When does the tail 1/r³ + 1/r⁴ outside a hard core first bind in the d wave? Pointwise and averaged bounds

Take H = −∇² − g v(r) (ħ = 1, mass ½) in the continuum in three dimensions, with v(r) = 1/r³ + 1/r⁴ outside a hard core at r = 1, where the wavefunction vanishes. Bound states with ℓ = 2 appear at g = g₁, g₂, …. Write the radial function at zero energy as f/r³, and bound g₁ by iterating from f₀ = 1. Compare the start 1 − 1/r, and the case of ℓ = 3.

Bounds are rounded outwards (lower ones down, upper ones up), and Temple's parameter ρ is rounded down. Errors and gaps come from the printed numbers.

Let h = Gf be the bounded solution of −h″ + 4h′/r = v f with h(1) = 0. G has a positive kernel and eigenvalues 1/gⱼ, so g₁ lies between the extremes of f/Gf for any positive f (Collatz–Wielandt). Put fₙ₊₁ = Gfₙ.

v f₀ = 1/r³ + 1/r⁴
f₁ = 5/21 − 1/(6r) − 1/(14r²)
f₀/f₁ has its minimum 1/(5/21) = 21/5 = 4.2 at r = ∞, and diverges at r = 1. Indeed f₀ − (21/5)f₁ = z(7 + 3z)/10 ≥ 0, with z = 1/r.
v f₁ = 5/(21r³) + 1/(14r⁴) − 5/(21r⁵) − 1/(14r⁶)
f₂ = 29/882 − 5/(126r) − 1/(196r²) + 5/(504r³) + 1/(504r⁴)
f₁/f₂ has its minimum (5/21)/(29/882) = 210/29 ≈ 7.2414 at r = ∞, and has its maximum, from the slopes, (13/42)/(43/3528) = 1092/43 ≈ 25.395 at r = 1. Indeed f₁ − (210/29)f₂ = z(1 − z)(42 + 30z + 5z²)/348 ≥ 0, with z = 1/r.
v f₂ = 29/(882r³) − 1/(147r⁴) − 79/(1764r⁵) + 17/(3528r⁶) + 1/(84r⁷) + 1/(504r⁸)
f₃ = 431531/122245200 − 29/(5292r) + 1/(2058r²) + 79/(42336r³) − 17/(127008r⁴) − 1/(4200r⁵) − 1/(33264r⁶)
f₂/f₃ has its minimum (29/882)/(431531/122245200) = 4019400/431531 ≈ 9.3143 at r = ∞, and has its maximum, from the slopes, (43/3528)/(39917/48898080) = 595980/39917 ≈ 14.930 at r = 1. Then f₄ is found in the same way, but not written out.

G is symmetric, so aᵢ₊ⱼ = ∫₁^∞ v fᵢ fⱼ dr/r⁴ depends only on i + j, and each aₖ/aₖ₊₁ is a Rayleigh quotient above g₁.
a₀ = 1/6 + 1/7 = 13/42 ≈ 0.3095238
a₁ = 5/126 + 1/98 − 5/168 − 1/126 = 43/3528 ≈ 0.01218821, a₀/a₁ = 1092/43 ≈ 25.39535
a₂ = 29/5292 − 1/1029 − 79/14112 + 17/31752 + 1/840 + 1/5544 = 39917/48898080 ≈ 0.0008163306, a₁/a₂ = 595980/39917 ≈ 14.93048
a₃ = 29899/485424576 ≈ 0.00006159350, a₂/a₃ = 21794682/1644445 ≈ 13.25352
a₄ ≈ 4.841576×10⁻⁶, a₃/a₄ = 46044460/3619339 ≈ 12.72179

Temple's inequality needs a number ρ ≤ g₂. Here Tr G = ∫₁^∞ r v (1 − 1/r⁵) dr/5 = 5/21 ≈ 0.23810, so g₁ ≤ a₁/a₂ ≤ 14.94 gives g₂ ≥ 1/(5/21 − 1/14.94) ≥ 5.84, which is no use, being below g₁. Likewise Tr G² = 4/441 ≈ 0.0090703 gives g₂ ≥ 14.7. Likewise Tr G³ = 8177/13582800 ≈ 0.00060201 gives g₂ ≥ 14.9. With ρ = 14.9, g₁ ≥ (ρaₖ₊₁ − aₖ)/(ρaₖ₊₂ − aₖ₊₁) if the numerator is positive, and k = 2 gives about 0.000101413/0.0000105460. The row for fₙ gives the extremes of fₙ₋₁/fₙ, and then Temple's lower and Rayleigh's upper bound from the unrounded moments up to a₂ₙ, each pair with its relative gap.

iterate | least ratio | greatest | gap/g₁ | Temple | Rayleigh | gap/g₁
f₁ | 4.2 | none | open | none | 15.0 | open
f₂ | 7.2 | 25.4 | 147% | 9.6 | 12.73 | 25%
f₃ | 9.3 | 15.0 | 46% | 11.99 | 12.429 | 3.6%
f₄ | 10.6 | 13.26 | 22% | 12.287 | 12.374 | 0.70%

A validated node count gives 12.3581 < g₁ < 12.3582, and g₂ ≈ 26.38. Measured from the middle of that interval, the last step divided the least ratio's error by 1.7 and Rayleigh's by 4.5. Knowing g₂ ≥ 26.3 would raise Temple's bound at f₂ to 12.22, and cut its error from 22% to 1.1%.

Starting instead from f₀ = 1 − 1/r:
v f₀ = 1/r³ − 1/r⁵
f₁ = 1/8 − 1/(6r) + 1/(24r³)
f₀/f₁ has its minimum 1/(1/8) = 8 at r = ∞, and has its maximum, from the slopes, 1/(1/24) = 24 at r = 1. Indeed f₀ − 8f₁ = z(1 − z²)/3 ≥ 0, with z = 1/r.
v f₁ = 1/(8r³) − 1/(24r⁴) − 1/(6r⁵) + 1/(24r⁶) + 1/(24r⁷)
f₂ = 1951/151200 − 1/(48r) + 1/(336r²) + 1/(144r³) − 1/(864r⁴) − 1/(1200r⁵)
f₁/f₂ has its minimum (1/8)/(1951/151200) = 18900/1951 ≈ 9.6873 at r = ∞, and has its maximum, from the slopes, (1/24)/(43/15120) = 630/43 ≈ 14.651 at r = 1. Indeed f₁ − (18900/1951)f₂ = z(1 − z)(1646 + 296z − 903z² − 378z³)/46824 ≥ 0, with z = 1/r.
a₀ = 1/6 − 1/7 − 1/8 + 1/9 = 5/504 ≈ 0.009920635
a₁ = 1/48 − 1/42 − 1/64 + 5/216 − 1/264 = 101/133056 ≈ 0.0007590789, a₀/a₁ = 1320/101 ≈ 13.06931
a₂ = 6229/103783680 ≈ 0.00006001907, a₁/a₂ = 78780/6229 ≈ 12.64729
So a₁/a₂ gives g₁ ≤ 12.65, an error of 2.4% instead of 21%, and f₁/f₂ lies between 9.6 and 14.7, a gap of 41% instead of 147%.

For ℓ = 3, the radial function is f/r⁴, −h″ + 6h′/r = v f with h(1) = 0, and aᵢ₊ⱼ = ∫₁^∞ v fᵢ fⱼ dr/r⁶. From f₀ = 1:
v f₀ = 1/r³ + 1/r⁴
f₁ = 13/72 − 1/(8r) − 1/(18r²)
f₀/f₁ has its minimum 1/(13/72) = 72/13 ≈ 5.5385 at r = ∞, and diverges at r = 1. Indeed f₀ − (72/13)f₁ = z(9 + 4z)/13 ≥ 0, with z = 1/r.
v f₁ = 13/(72r³) + 1/(18r⁴) − 13/(72r⁵) − 1/(18r⁶)
f₂ = 5239/285120 − 13/(576r) − 1/(324r²) + 13/(2160r³) + 1/(792r⁴)
f₁/f₂ has its minimum (13/72)/(5239/285120) = 3960/403 ≈ 9.8263 at r = ∞, and has its maximum, from the slopes, (17/72)/(1607/285120) = 67320/1607 ≈ 41.892 at r = 1. Indeed f₁ − (3960/403)f₂ = z(1 − z)(234 + 173z + 30z²)/2418 ≥ 0, with z = 1/r.
a₀ = 1/8 + 1/9 = 17/72 ≈ 0.2361111
a₁ = 13/576 + 1/162 − 13/720 − 1/198 = 1607/285120 ≈ 0.005636223, a₀/a₁ = 67320/1607 ≈ 41.89172
a₂ = 5239/2280960 − 299/641520 − 133/51840 + 19/71280 + 173/285120 + 1/10296 = 62879/266872320 ≈ 0.0002356145, a₁/a₂ = 1504152/62879 ≈ 23.92137
a₃ ≈ 0.00001126859, a₂/a₃ ≈ 20.90896
a₄ ≈ 5.663938×10⁻⁷, a₃/a₄ ≈ 19.89533
Tr G³ = 20809/121305600 ≈ 0.00017154 and g₁ ≤ a₁/a₂ ≤ 23.93 allow ρ = 21.6. Temple's quotient at f₂ is about (7.78708×10⁻⁶)/(9.65513×10⁻⁷), so the moments give 8.0 ≤ g₁ ≤ 19.90, while f₁/f₂ lies between 9.8 and 41.9. These gaps are 62% and 168% of the node count's g₁ ≈ 19.10.